Bound states of a network with three attractive vertices and four leads

The wires are AB, AD, AH, BE, CD, EG, EH, FH of length 1; BC, CF, DG of length 2. Half-infinite leads start at B, C, E and F. A continuous ψ has the energy ∫ψ′² + Σαψ(vertex)², with α = −3 at E and G; α = −2 at F; α = 0 at A and B; α = 2 at C, D and H. Count the levels λ = −κ² below the continuum, and bound them.

Bounds on λ and κ are rounded outwards (lower ones down, upper ones up), and for the supersolution κ coth κℓ is rounded down and κ/sinh κℓ up. Percentages and factors come from the printed bounds, and are rounded up.

For given vertex values, named after the vertices, the least energy is approached with ψ linear on the wires and nearly constant on the leads:

3A² + 5B²/2 + 4C² + 9D²/2 − F²/2 − 3G²/2 + 5H² − 2AB − 2AD − 2AH − BC − 2BE − 2CD − CF − DG − 2EG − 2EH − 2FH
= −(1/2)(F + C + 2H)² − (3/2)(G + D/3 + 2E/3)² + 3(A − B/3 − D/3 − H/3)² + (9/2)(C − B/9 − 2D/9 + 2H/9)² + (19/9)(B − 4D/19 − 9E/19 − 2H/19)² + (229/57)(D + 7E/229 − 9H/229)² + (130/687)(E − 378H/65)² + (1/65)H².

With two negative squares, there are exactly two negative levels.

Cutting every wire at its midpoint lowers all levels, and forcing ψ = 0 at a vertex's neighbours raises the lowest. Either way, each attractive vertex is left at the centre of a star, whose κ solves one equation.

vertex | cut star | pinned star
E | κ[1 + 3 tanh(κ/2)] = 3, κ ≤ 1.166 | unbound: Σ1/ℓ = 3 ≥ 3
F | κ[1 + tanh(κ/2) + tanh(κ)] = 2, κ ≤ 0.926 | κ[1 + coth(κ) + coth(2κ)] = 2, κ ≥ 0.368
G | κ[tanh(κ/2) + tanh(κ)] = 3, κ ≤ 1.803 | κ[coth(κ) + coth(2κ)] = 3, κ ≥ 1.4

So −3.26 ≤ λ₁ ≤ −1.96.

For given vertex values, the least energy plus κ²∫ψ² is a quadratic form. Its matrix Q has the diagonal α + κ×(leads) + Σκ coth κℓ and the off-diagonals −κ/sinh κℓ. At κ = 1.5, (κ coth κℓ, κ/sinh κℓ) is (1.657, 0.705) for ℓ = 1; (1.507, 0.150) for ℓ = 2. Rounded down and applied to (1, 2, 1, 2, 11, 1, 50, 2), Q gives

A: 4.971×1 − 0.705×(2 + 2 + 2) = 0.741
B: 6.321×2 − 0.705×(1 + 11) − 0.150×1 = 4.032
C: 8.171×1 − 0.150×(2 + 1) − 0.705×2 = 6.311
D: 6.821×2 − 0.705×(1 + 1) − 0.150×50 = 4.732
E: 3.471×11 − 0.705×(2 + 50 + 2) = 0.111
F: 2.664×1 − 0.150×1 − 0.705×2 = 1.104
G: 0.164×50 − 0.150×2 − 0.705×11 = 0.145
H: 6.971×2 − 0.705×(1 + 11 + 1) = 4.777

Such a positive vector with no negative row (a supersolution) makes Q positive semidefinite, so λ₁ ≥ −2.25. In general Q has one negative pivot for each level below −κ². Take the pivots from A to H.

At κ = 1.495 they are 4.96, 6.20, 8.15, 6.65, 3.37, 2.65, 0.0047, 1.51, and at 1.494 the negative one is H's −2.4, so −2.2351 ≤ λ₁ ≤ −2.2320.
At κ = 0.518 they are 3.26, 3.08, 4.88, 4.33, 0.478, 0.235, −3.25, 0.038, and at 0.517 the negative ones are G's −3.3 and H's −0.0018, so −0.2684 ≤ λ₂ ≤ −0.2672.

Against those upper bounds, κ² of the deepest cut stars overstates the binding energies by at most 46% and a factor of 5.1, and the supersolution, with κ set just above the numerical ground state's, overstates the first by at most 0.81%.